Ranking four arrangements of Be₃¹⁰⁺ at R = 1.25 bohr

Two electrons move in the continuum around fixed charges Z = 4, 4 and 4. In atomic units Ĥ is the sum of h = −∇²/2 − ΣZ/r for each electron and the Coulomb energies among the electrons and among the centres. With R = 1.25, the shapes are:
(a) Be(1), Be(2) and Be(3) lie on a line in that order, with spacing R (D∞h)
(b) Be(1) and Be(3) are each a distance R from Be(2), at an angle of 90° (C2v, in the yz plane)
(c) Be(1) and Be(3) are each a distance R from Be(2), at an angle of 120° (C2v, in the yz plane)
(d) Be(1), Be(2) and Be(3) form an equilateral triangle of side R (D3h)
How are their lowest singlets and triplets ordered?

Bounds are rounded outwards (lower ones down, upper ones up). Widths come from the printed bounds.

Each shape's own Coulomb energy, and certified bounds on its lowest one-electron levels, are:

shape | centres' energy | lower bounds on the levels of h
(a) | 2·16/1.25 + 16/2.5 = 32 | 1σg −14.496, 1σu −12.897, 2σg −12.670
(b) | 2·16/1.25 + 16/1.7678 ≈ 34.651 | 1a₁ −14.709, 1b₂ −13.477, 2a₁ −13.314
(c) | 2·16/1.25 + 16/2.165 ≈ 32.990 | 1a₁ −14.570, 1b₂ −13.129, 2a₁ −12.909
(d) | 3·16/1.25 = 38.4 | 1a₁′ −15.279, 1e′ −14.068, 1a₂″ −8.540

The electrons' repulsion is positive, so filling those levels gives a lower bound, called bare. Bazley's bound restores part of the repulsion, by the Cauchy–Schwarz inequality 1/r₁₂ ≥ (Q r₁₂ Q)⁻¹ on a set Q of orbital pairs. Correlated Gaussians give the upper bound. If that lies below Bazley's bound ρ on the next level of the same symmetry (or a later one, if several are treated together), their residual, weighted by the inverse kinetic energy, gives a third lower bound (Temple and Lehmann). The lowest singlet has no node and so is totally symmetric, while for other spins the lower bounds are taken over every symmetry and Gaussians are tried in the likeliest. The leading configurations' weights are uncertified. Energies below include the centres' own, unrounded. Each enclosure's width is divided by the difference between the table's highest and lowest upper bounds, and braces group overlapping enclosures.

singlet | lowest found | bare | Bazley | best enclosure | width
(a) | ¹Σg⁺ (1σg)² 76% | 3.008 | 4.770 | [4.860417, 4.860639] | 0.0053%
(b) | ¹A₁ (1a₁)² 78% | 5.232 | 6.675 | [6.742825, 6.743367] | 0.013%
(c) | ¹A₁ (1a₁)² 75% | 3.850 | 5.493 | [5.578334, 5.578834] | 0.012%
(d) | ¹A₁′ (1a₁′)² 94% | 7.842 | 9.040 | [9.083362, 9.083464] | 0.0024%

So (a) < (c) < (b) < (d), with (a) the lowest of these by at least 0.717695. Of 6 comparisons with the upper bounds, the bare bounds settle 4, Bazley's 6 and the best 6. Without the centres' energy the order is (d) < (b) < (c) < (a).

triplet | lowest found | bare | Bazley | best enclosure | width
(a) | ³Σu⁺ 1σg 1σu 99% | 4.607 | 5.383 | [5.390857, 5.390975] | 0.0026%
(b) | ³B₂ 1a₁ 1b₂ 99% | 6.464 | 7.250 | [7.272535, 7.272803] | 0.0059%
(c) | ³B₂ 1a₁ 1b₂ 99% | 5.291 | 6.070 | [6.087166, 6.087355] | 0.0042%
(d) | ³E′ 1a₁′ 1e′ over 99% | 9.053 | 9.913 | [9.931721, 9.931839] | 0.0026%

So (a) < (c) < (b) < (d), with (a) the lowest of these by at least 0.696191. Of 6 comparisons with the upper bounds, the bare bounds settle 5, Bazley's 6 and the best 6. Without the centres' energy the order is (d) < (b) < (c) < (a).